Three qubits on a chain with antisymmetric exchange, and one mode with longitudinal coupling

With Pauli matrices X, Y, Z and an untruncated oscillator a, in units of a's quantum,
H = −0.5(X₁Z₂ − Z₁X₂ + X₂Z₃ − Z₂X₃) + a†a + (0.4(Z₁ + Z₃) − 0.8Z₂)(a + a†).
Bound the ground energy E from below, by sums of squares and by constraints on the ground state's moments.

Bounds are rounded outwards (lower ones down, upper ones up). Gaps and percentages come from the printed numbers.

H is real and commutes with Y₁Y₂Y₃(−1)^(a†a). A Ritz state with up to 16 quanta gives E ≤ −2.78226948, which is S ≈ 1.37 below the uncoupled level at −1.414. Dropping the square A†A with A = 0.4(Z₁ + Z₃) − 0.8Z₂ + a leaves −0.96 − 0.5(X₁Z₂ − Z₁X₂ + X₂Z₃ − Z₂X₃) + 0.64(Z₁Z₂ + Z₂Z₃) − 0.32Z₁Z₃, so E ≥ −2.8709, a gap of 0.065 S.

Any other squares A†A may be dropped too, if what remains acts on the qubits alone. Letting A combine a, a† and qubit operators of the same symmetry gives −2.7881, closing 93% of that gap. Further terms in A, the best pair first, with the runners-up in brackets:
Z₁Z₃a and Z₁Z₃a†: −2.78248, 99.8% closed (in their place, the pair with Z₁Z₂a would reach about −2.78293 and that with Z₂Z₃a −2.78293).

Allowing every A that is linear in the oscillator is the same as minimizing ⟨H⟩ over moments of degree 2 with all ⟨A†A⟩ ≥ 0, and gives −2.78226969. An eigenstate also has ⟨[H, O]⟩ = 0.
A ground state has ⟨O†[H, O]⟩ ≥ 0 as well, since O cannot lower its energy. One case limits the fourth moment:
O = a²: ⟨0.8(Z₁a†²a + Z₃a†²a) − 1.6Z₂a†²a + 2a†²a²⟩ ≤ 0.

In the table O runs over the products whose commutator fits the degree, and ⟨Oᵢ†[H, Oⱼ]⟩ is a positive matrix. A row keeps the bound from a subset of its constraints if that came out higher.
constraints | moments | lower bound | gap/S | time
degree 2: squares | 95 | −2.78226969 | 1.5e-7 | 20 ms
and [H, O] | 95 | −2.78226956 | 5.8e-8 | 30 ms
and O†[H, O] | 95 | −2.78226955 | 5.1e-8 | 0.1 s
degree 4: squares alone | 239 | −2.78226969 | 1.5e-7 | 90 ms
and O†[H, O] for O = a² | 239 | −2.78226961 | 9.5e-8 | 0.1 s
and [H, O] | 239 | −2.78226954 | 4.4e-8 | 0.1 s
and O†[H, O] | 239 | −2.78226954* | 4.4e-8 | 2 s
*Proved, but the solver was too inaccurate to tell whether these constraints give more.
Squares of degree 4 alone gain nothing, as their quartic terms cannot cancel. The solver's residuals are bounded with the ground state's ‖aᵏψ‖ ≤ 1.6ᵏ, which follows from taking those powers for O. Maximizing ⟨H⟩ under the last row's constraints gives E ≤ −2.782248 with no trial state.

With ⟨H⟩ held below the Ritz bound, the sixth row encloses these moments of the equal mixture of ground states:
moment | first row's optimum (uncertified) | proved
⟨X₁Z₂⟩ | 0.429 | [0.4290, 0.4291]
⟨Z₁X₂⟩ | −0.035 | [−0.0355, −0.0354]
⟨X₂Z₃⟩ | 0.035 | [0.0354, 0.0355]
⟨Z₂X₃⟩ | −0.429 | [−0.4291, −0.4290]
⟨Z₁a⟩ | −1.374 | [−1.3737, −1.3736]
⟨Z₂a⟩ | 1.501 | [1.5007, 1.5008]
⟨Z₃a⟩ | −1.374 | [−1.3737, −1.3736]
⟨a²⟩ | 2.300 | [2.2995, 2.2996]
⟨a†a⟩ | 2.281 | [2.2812, 2.2813]